Klein–Gordon levels of a spinless particle in the cut-off Coulomb potential, from both sides

In the continuum in two dimensions (ħ = c = 1, unit mass), (E − V)²ψ = (1 − ∇²)ψ with V = −2/(r + 1). Bound the lowest positive E for m = 0, |m| = 1 and |m| = 2. Errors are relative to the binding energy 1 − E.

Bounds are rounded outwards (lower ones down, upper ones up). Errors come from the printed numbers.

In each sector, and for any φ(r), completing a square gives 1 − ∇² ≥ M = 1 + φ′ + (2|m| + 1)φ/r − φ². A solution needs (E − V)² ≥ M somewhere, and V ≤ 0, so E ≥ inf L with L = V + √M. From above, a trial energy E < 1 is at or above the level once ⟨(E − V)²⟩ ≥ 1 + ⟨p²⟩ in some state, so any reduced radial function u gives E ≤ ⟨V⟩ + √(1 + ⟨p²⟩ − ⟨V²⟩ + ⟨V⟩²). From a simple start, and with coefficients from convex optimization, each step adds the term that does best and can be rounded and proved in interval arithmetic, with near ties going to the shorter formula. A few of the others, picked by rank, are compared with it, using unrounded and uncertified optima. The tables give L at a few radii, the lower bound's error, and the time to round and prove it. Errors are measured from the middle of a validated node count's interval.

Take m = 0.
1. With φ = 0.8, M = 0.8/r + 0.36 and L ≥ 0.048, tightest at r ≈ 0.67.
2. Adding e^(−2r) removes 90% of the error. That gain would be 87% as large with r e^(−0.5r) and 34% with r/(0.0025 + r²). With φ = 0.82 − 0.778e^(−2r), M = 0.82/r + 0.3276 − 0.778e^(−2r)/r + 2.83192e^(−2r) − 0.605284e^(−4r) and L ≥ 0.188, tightest at r ≈ 0.17 and 1.2.
3. Adding r/(0.5 + r) removes 66% of the error. That gain would be 80% as large with r/(25 + r²) and 13% with 1/(0.2 + r). With φ = 0.33 − 0.33e^(−2r) + 0.65r/(0.5 + r), M = 0.33/r + 0.8911 + 1.3/(0.5 + r) − 0.429r/(0.5 + r) − 0.65r/(0.5 + r)² − 0.4225r²/(0.5 + r)² − 0.33e^(−2r)/r + 0.8778e^(−2r) + 0.429r e^(−2r)/(0.5 + r) − 0.1089e^(−4r) and L ≥ 0.1981, tightest at r ≈ 0.91.
4. Adding r e^(−0.2r) removes 75% of the error. That gain would be 99.7% as large with r/(25 + r²) and 17% with 1/(0.1 + r). With φ = 0.3 − 0.3e^(−2r) + 0.668r/(0.5 + r) + 0.0258r e^(−0.2r), φ′ + φ/r = 0.3/r + 0.3(2 − 1/r)e^(−2r) + 2.672(1 + r)/(1 + 2r)² + 0.00516(10 − r)e^(−0.2r) and L ≥ 0.2021, tightest at r ≈ 0.28 and 1.1.
A node count gives 0.203403 < E < 0.203404.
step | L(0.09) | L(0.39) | L(0.9) | L(1.8) | L(3) | error | time
1 | 1.206 | 0.114 | 0.065 | 0.183 | 0.292 | 20% | 20 ms
2 | 0.205 | 0.200 | 0.191 | 0.207 | 0.279 | 1.9% | 50 ms
3 | 0.2065 | 0.2002 | 0.1982 | 0.2088 | 0.2335 | 0.67% | 0.1 s
4 | 0.2069 | 0.2025 | 0.2025 | 0.2045 | 0.2094 | 0.16% | 0.2 s
u = √r e^(−0.72r) has ⟨p²⟩ = 0.5184, ⟨V⟩ ≈ −0.9649 and ⟨V²⟩ ≈ 1.0513, so the root is about 1.1824 and E ≤ 0.218 (1.8%). u = √r e^(−0.878√(r² + 0.36)) has ⟨p²⟩ ≈ 0.531058, ⟨V⟩ ≈ −0.990575 and ⟨V²⟩ ≈ 1.085867, so the root is about 1.194332 and E ≤ 0.20376 (0.045%). The Schrödinger level, near 0.2689 with its rest mass, is too high by about 8.2%.

Take |m| = 1.
1. With φ = 0.74, M = 2.22/r + 0.4524 and L ≥ 0.583, tightest at r ≈ 2.0.
2. Adding e^(−r) removes 89% of the error. That gain would be 92% as large with r/√(4 + r²). With φ = 0.75 − 0.455e^(−r), M = 2.25/r + 0.4375 − 1.365e^(−r)/r + 1.1375e^(−r) − 0.207025e^(−2r) and L ≥ 0.6049, tightest at r ≈ 1.0 and 2.9.
3. Adding r/(0.04 + r²) removes 64% of the error. That gain would be 64% as large with r e^(−5r). With φ = 0.776 − 0.28e^(−r) − 0.1088r/(0.04 + r²), M = 2.328/r + 0.397824 − 0.4352/(0.04 + r²) + 0.1688576r/(0.04 + r²) − 0.84e^(−r)/r + 0.71456e^(−r) + 0.20576256r²/(0.04 + r²)² − 0.060928r e^(−r)/(0.04 + r²) − 0.0784e^(−2r) and L ≥ 0.60664, tightest at r ≈ 0.28 and 2.8.
A node count gives 0.6076136 < E < 0.6076137.
step | L(0.6) | L(1.3) | L(2.4) | L(3.8) | L(6) | error | time
1 | 0.788 | 0.600 | 0.585 | 0.601 | 0.621 | 6.3% | 20 ms
2 | 0.6211 | 0.6058 | 0.6055 | 0.6065 | 0.6169 | 0.69% | 60 ms
3 | 0.60907 | 0.60707 | 0.60677 | 0.60780 | 0.61371 | 0.25% | 0.2 s
u = r^(3/2) e^(−0.7r) has ⟨p²⟩ = 0.49, ⟨V⟩ ≈ −0.59116 and ⟨V²⟩ ≈ 0.39778, so the root is about 1.20070 and E ≤ 0.6096 (0.51%). u = r^(3/2) e^(−0.75√(r² + 0.64)) has ⟨p²⟩ ≈ 0.4898290, ⟨V⟩ ≈ −0.5946383 and ⟨V²⟩ ≈ 0.3978086, so the root is about 1.2023374 and E ≤ 0.607700 (0.022%).

Take |m| = 2.
1. With φ = 0.6, M = 3/r + 0.64 and L ≥ 0.7789, tightest at r ≈ 3.8.
2. Adding r/√(4 + r²) removes 94% of the error. That gain would be 91% as large with e^(−0.5r). With φ = 0.355 + 0.2604r/√(4 + r²), M = 1.775/r + 0.873975 + 1.5624/√(4 + r²) − 0.184884r/√(4 + r²) − 0.06780816r²/(4 + r²) − 0.2604r²/(4 + r²)^(3/2) and L ≥ 0.78349, tightest at r ≈ 1.8 and 5.0.
3. Adding r/(0.04 + r²) removes 51% of the error. That gain would be 89% as large with 1/(0.2 + r). With φ = 0.43 + 0.1912r/√(4 + r²) − 0.0533r/(0.04 + r²), φ′ + 5φ/r = 2.15/r + 0.1912(24 + 5r²)/(4 + r²)^(3/2) − 2.665(3 + 50r²)/(1 + 25r²)² and L ≥ 0.78364, tightest at r ≈ 2.1, 5.0 and ∞.
A node count gives 0.78378475 < E < 0.78378476.
step | L(1) | L(2.9) | L(4.6) | L(6.8) | L(10) | error | time
1 | 0.9079 | 0.7812 | 0.7796 | 0.7834 | 0.7877 | 2.3% | 20 ms
2 | 0.7967 | 0.78383 | 0.78351 | 0.78370 | 0.78443 | 0.14% | 80 ms
3 | 0.7948 | 0.78374 | 0.78365 | 0.78371 | 0.78389 | 0.067% | 0.2 s
u = r^(5/2) e^(−0.59r) has ⟨p²⟩ = 0.3481, ⟨V⟩ ≈ −0.369401 and ⟨V²⟩ ≈ 0.154206, so the root is about 1.153408 and E ≤ 0.78401 (0.10%). u = r^2.69 e^(−0.634r) has ⟨p²⟩ ≈ 0.347637253, ⟨V⟩ ≈ −0.369928714 and ⟨V²⟩ ≈ 0.153427817, so the root is about 1.153714301 and E ≤ 0.78378559 (0.00039%).

Without the node counts, the best bounds above put the steps from one of these levels to the next between 0.4028 and 0.4056, and between 0.1759 and 0.1772.